Bottom of the lowest band, from local energies, in a hexagonal lattice with plane group p31m

A particle in the infinite continuum has H = −∇² + V, where

V = 0.6 C₁ + 0.4 C₂ + 0.5 C₃
C₁ = cos x + cos y + cos(x − y)
C₂ = sin(2x − y) − sin(x − 2y) − sin(x + y)
C₃ = cos 2x + cos 2y + cos(2x − 2y)

The coordinates are the phases bᵢ·r of the cell's reciprocal basis, so ∇² = ∂x² + ∂x∂y + ∂y², with energies in units of ħ²b₁²/2m. Reciprocal vectors G = (h, j) have integer entries, and |G|² = h² + hj + j². Bound the least energy E₀, which is measured from V's mean.

Bounds are rounded outwards (lower ones down, upper ones up). Percentages come from the printed numbers.

Term by term V ≥ −(0.6×3 + 0.4×3 + 0.5×3) = −4.5, and subdividing the cell proves V ≥ v = −1.66. To improve on E₀ ≥ −1.66, write H = (∇ + ∇S)†·(∇ + ∇S) + ε, with S real and periodic. Here ε = V + ∇²S − |∇S|² is the local energy of exp(−S). The first term is nonnegative and annihilates exp(−S), so min ε ≤ E₀ ≤ max ε (Barta).

Build S from C₁, C₂ and C₃. Each symmetrized wave C below has −∇²C = tC, so its coefficient in ∇Cᵢ·∇Cⱼ is that in CᵢCⱼ times (tᵢ + tⱼ − t)/2.

wave | t | size at most
C₁ | 1 | 3
C₂ | 3 | 3
C₃ | 4 | 3
C₄ = cos(2x − y) + cos(x − 2y) + cos(x + y) | 3 | 3
C₅ = cos(3x − 2y) + cos(3x − y) + cos(2x − 3y) + cos(2x + y) + cos(x − 3y) + cos(x + 2y) | 7 | 6
C₆ = sin(3x − 2y) + sin(3x − y) − sin(2x − 3y) − sin(2x + y) − sin(x − 3y) − sin(x + 2y) | 7 | 6
C₇ = cos 3x + cos 3y + cos(3x − 3y) | 9 | 3
C₈ = cos(4x − 2y) + cos(2x − 4y) + cos(2x + 2y) | 12 | 3
C₉ = sin(4x − 3y) + sin(4x − y) − sin(3x − 4y) − sin(3x + y) − sin(x − 4y) − sin(x + 3y) | 13 | 6
C₁₀ = cos 4x + cos 4y + cos(4x − 4y) | 16 | 3

C₁² = 3/2 + C₁ + C₄ + (1/2) C₃, so |∇C₁|² = 3/2 + (1/2) C₁ − (1/2) C₄ − (1/2) C₃
C₁C₂ = (1/2) C₆, so ∇C₁·∇C₂ = −(3/4) C₆
C₁C₃ = (1/2) C₁ + C₄ + (1/2) C₅ + (1/2) C₇, so ∇C₁·∇C₃ = C₁ + C₄ − (1/2) C₅ − C₇
C₂² = 3/2 − C₄ + C₇ − (1/2) C₈, so |∇C₂|² = 9/2 − (3/2) C₄ − (3/2) C₇ + (3/2) C₈
C₂C₃ = −(1/2) C₆ + (1/2) C₉, so ∇C₂·∇C₃ = −(3/2) C₉
C₃² = 3/2 + C₃ + C₈ + (1/2) C₁₀, so |∇C₃|² = 6 + 2 C₃ − 2 C₈ − 2 C₁₀

For S = s₁C₁ + s₂C₂ + s₃C₃, ε has mean −1.5 s₁² − 4.5 s₂² − 6 s₃², and its terms include C₁ times 0.6 − s₁ − 0.5 s₁² − 2 s₁s₃, C₂ times 0.4 − 3 s₂ and C₃ times 0.5 − 4 s₃ + 0.5 s₁² − 2 s₃².

The coefficients 0.6, 2/15 and 0.125 would make ∇²S cancel V. Tuned for a term-by-term estimate, S = 0.4 C₁ + 0.13 C₂ + 0.13 C₃ gives
ε = −0.41745 + 0.016 C₁ + 0.01 C₂ + 0.0262 C₃ + 0.00135 C₄ + 0.052 C₅ + 0.078 C₆ + 0.12935 C₇ + 0.00845 C₈ + 0.0507 C₉ + 0.0338 C₁₀.
The waves add up to at most 1.7597 in size, so E₀ ≥ −2.178, which is no better than v.

Tuned for the true minimum, S = 0.31 C₁ + 0.08 C₂ + 0.1 C₃ gives
ε = −0.23295 + 0.17995 C₁ + 0.16 C₂ + 0.12805 C₃ − 0.00435 C₄ + 0.031 C₅ + 0.0372 C₆ + 0.0716 C₇ + 0.0104 C₈ + 0.024 C₉ + 0.02 C₁₀.
At (0, π/2), ε ≈ −0.586, and subdivision proves −0.603 ≤ ε ≤ 1.18 everywhere.

Since min ε is concave in S, it can be maximized numerically, and then proved by subdivision. The listed waves join S in order of their terms' sizes in the last ε above. The shortfall is measured from the upper end of −0.41267 ≤ E₀ ≤ −0.41266, which Ritz's method and a Schur complement give in 490 fully symmetric functions (the ground state is positive, so it has that symmetry).

waves in S | rounded coefficients of C₁, C₂, C₃ | E₀ ≥ | relative shortfall | time
C₁, C₂ and C₃ | 0.31, 0.079, 0.10 | −0.597 | 45% | 34 ms
+ C₆, C₇ | 0.36, 0.11, 0.11 | −0.541 | 31% | 34 ms
+ C₅, C₉, C₁₀ | 0.35, 0.11, 0.12 | −0.481 | 17% | 77 ms
+ C₄, C₈ | 0.37, 0.11, 0.12 | −0.439 | 6.4% | 83 ms
+ 10 more from the previous row's ε | 0.39, 0.12, 0.13 | −0.4176 | 1.2% | 0.5 s
+ 20 more from the previous row's ε | 0.39, 0.12, 0.13 | −0.4144 | 0.42% | 3.3 s

Second-order perturbation theory gives −0.6²×(3/2)/1 − 0.4²×(3/2)/3 − 0.5²×(3/2)/4 ≈ −0.7138, which is provably too low, by about 73% of |E₀|.

Scale V by λ, and compare the first row's bound and relative shortfall with those of the Schur complement on the 5 functions of least t, which lowers λV among the rest to a floor proved afresh for each λ. Barta's bounds use the unrounded coefficients.

λ | E₀ at most | floor of λV | rounded coefficients in S | Barta | Schur
0.25 | −0.0374279 | −0.413 | 0.12, 0.030, 0.030 | −0.0644 (72%) | −0.0374332 (0.014%)
1 | −0.41266 | −1.66 | 0.31, 0.079, 0.10 | −0.597 (45%) | −0.4141 (0.35%)
4 | −3.28 | −6.61 | 0.72, 0.14, 0.29 | −3.85 (17%) | −3.43 (4.6%)
16 | −19.05 | −26.5 | 1.7, 0.21, 0.67 | −19.96 (4.8%) | −26.5 (39%)

Barta's bound is the higher only at λ = 16.